The best order of 5 unequal ions in a linear harmonic trap

5 classical particles move on the x axis: 2 of kind A (charge q = 1, trap energy 1.5x²), 1 of kind B (charge q = 1, trap energy 2x²) and 2 of kind C (charge q = 2, trap energy 0.5x²). A pair at distance r adds qq′/r. Find the order in the ground state, and enclose its energy E₀.

Bounds, including the cost of other orders, are rounded outwards (lower ones down, upper ones up), and the closest rival's energy down and its slack up. Percentages come from the printed bounds.

Clusters first. Write each trap energy as kx²/2. The k total 12, so Lagrange's identity bounds the trap energy below by Σ_pairs kk′r²/24, and each pair can be minimized alone.
pair | number | energy | best r | minimum
AA | 1 | (3/8)r² + 1/r | 1.101 | 1.3628
AB | 2 | (1/2)r² + 1/r | 1 | 1.5000
AC | 4 | (1/8)r² + 2/r | 2 | 1.5000
BC | 2 | (1/6)r² + 2/r | 1.817 | 1.6510
CC | 1 | (1/24)r² + 4/r | 3.634 | 1.6510
So E₀ ≥ 15.31. The sum of a triple's three such pair energies has the minimum (certified as below) ABA 4.725 (×1), AAC 4.557 (×2), ABC 4.773 (×4), CAC 4.661 (×2), CBC 4.953 (×1). Each pair lies in 3 triples, and dividing the total by 3 gives E₀ ≥ 15.73. The 5 clusters of 4, divided by 3, give 16.24.

In a fixed order each pair energy is convex in x′ − x, so it lies above its tangent at trial positions, a constant force qq′/r². The particles then decouple. With G the net force on one from the others, minimizing kx²/2 − Gx gives E ≥ E_trial − Σ (kx − G)²/(2k) for that whole order. Take CABAC at −2.05, −0.67, 0, 0.67, 2.05. For each later particle, a row gives the distance, the pair energy and the force on that particle.
C₁ | 1.38, 1.4493, 1.05 | 2.05, 0.9756, 0.476 | 2.72, 0.7353, 0.27 | 4.1, 0.9756, 0.238
A₂ | 0.67, 1.4925, 2.228 | 1.34, 0.7463, 0.557 | 2.72, 0.7353, 0.27
B₃ | 0.67, 1.4925, 2.228 | 2.05, 0.9756, 0.476
A₄ | 1.38, 1.4493, 1.05
particle | G | kx | slack
C₁ | −2.034 | −2.05 | 0.00013
A₂ | −2.005 | −2.01 | 4.2×10⁻⁶
B₃ | 0 | 0 | 0
A₄ | 2.005 | 2.01 | 4.2×10⁻⁶
C₅ | 2.034 | 2.05 | 0.00013
The rows' pair energies sum to 4.1358 + 2.9741 + 2.4681 + 1.4493, and the trap adds 5.5492. The minimum for CABAC is therefore in [16.5762, 16.5766].

trial for CABAC | lower | upper | gap/E₀
equal spacing 1 from −2, matched to the equilibrium | 12.7 | 17.9 | 31%
equilibrium rounded to 0.1 | 16.48 | 16.60 | 0.72%
equilibrium rounded to 0.01 | 16.57625 | 16.57652 | 0.0016%
equilibrium rounded to 0.001 | 16.57642974 | 16.57643021 | 2.8×10⁻⁶%
Measured from the final upper bound, the cluster bounds leave 7.6%, 5.1% and 2.0%.

The closest rival, CAABC, taken at −2.08, −0.71, −0.05, 0.59, 2, has the unbalanced forces 0.008, 0.036, 0.014, −0.052, −0.005, so it can't go below its energy less its slack, 16.772 − 0.001 = 16.771. Certifying all 16 orders (up to reflection) at their equilibria, in interval arithmetic, took 0.02 s.
rank | order | spacings | E, at least
1 | CABAC | 1.38, 0.67, 0.67, 1.38 | 16.57643007
2 | CAABC | 1.37, 0.66, 0.64, 1.41 | 16.772
3 | AABCC | 0.67, 0.63, 1.00, 1.44 | 19.10
4 | ABACC | 0.69, 0.62, 0.99, 1.43 | 19.16
5 | BAACC | 0.62, 0.62, 0.98, 1.42 | 19.60
6 | ACBAC | 0.75, 0.83, 0.66, 1.38 | 20.11
7 | ACABC | 0.74, 0.82, 0.62, 1.42 | 20.38
8 | ABCAC | 0.67, 0.75, 0.76, 1.36 | 20.86
9 | BCAAC | 0.69, 0.79, 0.64, 1.37 | 21.00
10 | AACBC | 0.64, 0.74, 0.74, 1.42 | 21.12
11 | BACAC | 0.60, 0.75, 0.76, 1.36 | 21.37
12 | ACBCA | 0.72, 0.84, 0.84, 0.72 | 23.97
13 | ACACB | 0.71, 0.82, 0.79, 0.67 | 25.03
14 | ABCCA | 0.66, 0.71, 0.97, 0.69 | 25.20
15 | ACCAB | 0.68, 0.97, 0.71, 0.58 | 25.76
16 | AACCB | 0.62, 0.70, 0.94, 0.64 | 26.24
The first equilibrium's energy is at most 16.57643008. So 16.57643007 ≤ E₀ ≤ 16.57643008, and the ground state is CABAC. Any inequivalent order costs at least 0.19 more, about 1.1% of E₀.